Chiral Rabi model with a cross-Kerr term: which of two sectors lies lower

A doublet (σz = ±1, σ₊ = σ₋† = |↑⟩⟨↓|) couples to untruncated oscillators a and b. In units of a's quantum,
H = a†a + 1.25b†b + 0.1σz + 0.25a†a b†b + (aσ₊ + a†σ₋) + (b†σ₊ + bσ₋).
E₁ is the lowest energy among the states that H connects to |0,0,↑⟩ (no quanta in a, none in b), and E₂ the same for |0,1,↓⟩. Enclose E₂ − E₁.

Bounds are rounded outwards (lower ones down, upper ones up), and pivots are rounded down. Gaps come from the printed numbers.

First sector. bσ₋ annihilates |0,0,↑⟩, and a†σ₋ and b†σ₊ alternately generate |0,0,↑⟩, |1,0,↓⟩, |1,1,↑⟩, |2,1,↓⟩, |2,2,↑⟩, …. In this chain d(n) = ⟨n|H|n⟩ and β(n) = ⟨n−1|H|n⟩², counting sites from 0.
|j,j,↑⟩: d(2j) = j + 1.25j + 0.1 + 0.25j² = 0.25j² + 2.25j + 0.1, β(2j) = j.
|j+1,j,↓⟩: d(2j+1) = (j+1) + 1.25j − 0.1 + 0.25j(j+1) = 0.25j² + 2.5j + 0.9, β(2j+1) = j+1.
Thus d = 0.1, 0.9, 2.6, 3.65, 5.6, 6.9, 9.1, 10.65, … and β = 0, 1, 1, 2, 2, 3, 3, 4, ….

Second sector. aσ₊ annihilates |0,1,↓⟩, and b†σ₊ and a†σ₋ alternately generate |0,1,↓⟩, |0,2,↑⟩, |1,2,↓⟩, |1,3,↑⟩, |2,3,↓⟩, ….
|j,j+1,↓⟩: d(2j) = j + 1.25(j+1) − 0.1 + 0.25j(j+1) = 0.25j² + 2.5j + 1.15, β(2j) = j.
|j,j+2,↑⟩: d(2j+1) = j + 1.25(j+2) + 0.1 + 0.25j(j+2) = 0.25j² + 2.75j + 2.6, β(2j+1) = j+2.
Thus d = 1.15, 2.6, 3.9, 5.6, 7.15, 9.1, 10.9, 13.1, … and β = 0, 2, 1, 3, 2, 4, 3, 5, ….

In the first sector, ψ = (10, −8, 3, −1) has Σψ² = 174 and Σdψ² = 10 + 57.6 + 23.4 + 3.65 = 94.65, and the links subtract 2(80√1 + 24√1 + 3√2) ≥ 216.48, so ⟨H⟩ ≤ (94.65 − 216.48)/174 ≤ −0.7. For any weight q > 0, a link can lower the energy by at most qψ(n)² + (β/q)ψ(n−1)², by a completed square. So H ≥ diag R, with R(n) = d(n) − q(n) − β(n+1)/q(n+1) and q(0) = 0. In the second sector, q(2j) = 2.5j and q(2j+1) = 1.6(j+2) give
R(2j) = 0.25j² + 2.5j + 1.15 − 2.5j − 0.625 = 0.25j² + 0.525,
R(2j+1) = 0.25j² + 2.75j + 2.6 − 1.6(j+2) − 0.4 = 0.25j² + 1.15j − 1.
Beyond site 3, R(n) ≥ R(4) = 1.525 ≥ x = 0.19, so there the pivots of H − x, eliminated inwards by p(n) = d(n) − x − β(n+1)/p(n+1), are at least q(n). From q(4) = 5, rounding down:
p(3): 5.41 − 2/5 → 5.01
p(2): 3.71 − 3/5.01 → 3.111
p(1): 2.41 − 1/3.111 → 2.088
p(0): 0.96 − 2/2.088 → 0.002
All are positive, so E₂ ≥ 0.19 > −0.7 ≥ E₁.

Conversely, for E₂, ψ = (50, −34, 11, −3) has Σψ² = 3786 and Σdψ² = 2875 + 3005.6 + 471.9 + 50.4 = 6402.9, and the links subtract 2(1700√2 + 374√1 + 33√3) ≥ 5670.6, so ⟨H⟩ ≤ (6402.9 − 5670.6)/3786 ≤ 0.194. For E₁, q(2j) = 1.6j and q(2j+1) = 1.6(j+1) give
R(2j) = 0.25j² + 2.25j + 0.1 − 1.6j − 0.625 = 0.25j² + 0.65j − 0.525,
R(2j+1) = 0.25j² + 2.5j + 0.9 − 1.6(j+1) − 0.625 = 0.25j² + 0.9j − 1.325.
Beyond site 3, R(n) ≥ R(5) = 1.475 ≥ x = −0.706, and from q(4) = 3.2:
p(3): 4.356 − 2/3.2 → 3.731
p(2): 3.306 − 2/3.731 → 2.769
p(1): 1.606 − 1/2.769 → 1.244
p(0): 0.806 − 1/1.244 → 0.002
Hence 0.89 ≤ E₂ − E₁ ≤ 0.194 + 0.706 = 0.9.

With more digits, and the two gaps' sum relative to the splitting of about 0.895:
last site kept | E₁ | E₂ | both gaps/splitting | decided | time
1 | [−0.82, −0.57] | [0.16, 0.29] | 0.42 | yes | 5 ms
2 | [−0.709, −0.682] | [0.190, 0.208] | 0.050 | yes | 6 ms
3 | [−0.7045, −0.7007] | [0.1915, 0.1930] | 0.0059 | yes | 7 ms
4 | [−0.70266, −0.70245] | [0.19190, 0.19201] | 3.6e-4 | yes | 5 ms
5 | [−0.702590, −0.702577] | [0.1919323, 0.1919360] | 1.9e-5 | yes | 6 ms
So 0.894509 ≤ E₂ − E₁ ≤ 0.894526 from the last row, against 1.05 without the coupling. The last row's upper states have ⟨a†a⟩ ≈ 0.430, ⟨b†b⟩ ≈ 0.0537 and ⟨σz⟩ ≈ 0.247, against ⟨a†a⟩ ≈ 0.0351, ⟨b†b⟩ ≈ 1.34 and ⟨σz⟩ ≈ −0.386 (uncertified).

With the couplings scaled by λ:
λ | E₂ − E₁
0.25 | [1.04, 1.05]
0.5 | [1.00, 1.01]
0.75 | [0.957, 0.958]
1 | [0.894, 0.895]
1.25 | [0.828, 0.829]
1.5 | [0.762, 0.763]
2 | [0.640, 0.641]